Temple and Schur bounds for Ni₄ as a triangle with a dangling site

All 4 sites are Ni²⁺ (s = 1). H = Σ J Sᵢ·Sⱼ over 4 bonds (model values, cm⁻¹):
J = 12 on 1–2, 2–3
J = 8 on 1–3
J = −8 on 3–4
Bound E(S), the lowest energy of total spin S, and find the ground state's spin.

Bounds are rounded outwards (lower ones down, upper ones up), and the squared elements w and the terms of Schur's sum are rounded up. Errors and differences come from the printed numbers.

With S(…) summing spins, H is H₀ = 8 S₁·S₃ + 12 S(1,3)·S₂ plus V = −8 S₃·S₄. If S(1,3) and S(1,2,3) have spins a and b, H₀ has Kambe's levels ε = −2 a(a+1) + 6 b(b+1) − 28. Also −8 S₃·S₄ ≥ −8×1×1 = −8.

By Weyl, a sector's nth level is at least its nth ε − 8; ρ is this bound for n = 2. Its first Kambe state has ⟨H⟩ = η ≥ E, where each bond of V adds J × projection factors × the dot product of the groups it joins. V's squared elements w to other states follow from 6j symbols, and only nonzero ones are listed. Temple gives E ≥ η − Σw/(ρ − η) if η < ρ. The Schur complement gives E ≥ L if L < ρ and Σ w/(ε − 8 − L) ≤ η − L.

S = 2, 6 multiplets: (a, b) = (2, 1) at ε = −28, (1, 1) at −20, (0, 1) at −16, (2, 2) at −4, …
  η = −28 − 8×(3/4) = −34, and ρ = −28.
  To (1, 1) at −20: w = 8²×5/48 < 6.667
  To (2, 2) at −4: w = 8²×27/80 = 21.6
  To (1, 2) at 4: w = 8²×1/80 = 0.8
  Temple: E ≥ −34 − 29.067/6 ≥ −38.845, worse than Weyl's −36.
  Schur: L = −35.79 works, as 6.667/7.79 + 21.6/23.79 + 0.8/31.79 ≤ 0.8559 + 0.908 + 0.0252 = 1.7891 ≤ 1.79.

S = 1, 6 multiplets: (a, b) = (1, 0) at ε = −32, (2, 1) at −28, (1, 1) at −20, (0, 1) at −16, …
  η = −32 + 0 = −32, and ρ = −36.
  To (2, 1) at −28: w = 8²×5/9 < 35.556
  To (1, 1) at −20: w = 8²×1/3 < 21.334
  To (0, 1) at −16: w = 8²×4/9 < 28.445
  Temple fails, as η ≥ ρ.
  Schur: L = −41.572 works, as 35.556/5.572 + 21.334/13.572 + 28.445/17.572 ≤ 6.3812 + 1.57192 + 1.61877 = 9.57189 ≤ 9.572. Weyl's −40 is better.

S = 0, 3 multiplets: (a, b) = (2, 1) at ε = −28, (1, 1) at −20, (0, 1) at −16.
  η = −28 − 8×(3/4)×(−2) = −16, and ρ = −28.
  To (1, 1) at −20: w = 8²×5/12 < 26.67
  Temple fails, as η ≥ ρ.
  Schur: L = −29.917 works, as 26.67/1.917 ≤ 13.9124 ≤ 13.917.

Diagonalization certifies −34.94876 ≤ E(2) ≤ −34.94875. Errors from that upper end, relative to η − E ≈ −34 + 34.94875 = 0.94875, with Schur and Ritz keeping the lowest Kambe states exactly:
  Weyl: ≥ −36 (111%)
  Temple: ≥ −38.845 (411%)
  1 state: ≥ −35.79 (89%), ≤ −34 (100%)
  2 states: ≥ −35.192 (26%), ≤ −34.531 (44%)
  3 states: ≥ −35.158 (22%), ≤ −34.583 (39%)
  5 states: ≥ −34.94889 (0.015%), ≤ −34.94833 (0.044%)
Second-order perturbation theory, −34 − 6.667/8 − 21.6/24 − 0.8/32 ≈ −35.758, is too low by 85% of η − E.

For other spins Weyl gives E(3) ≥ −12 from (2, 2), E(4) ≥ 24 from (2, 3). That leaves S = 1 and 2 open. With every sector diagonalized, E(1) ≤ −37.0349 and any other spin has E ≥ −34.94876, so 1 is lowest, by at least 2.08614 cm⁻¹.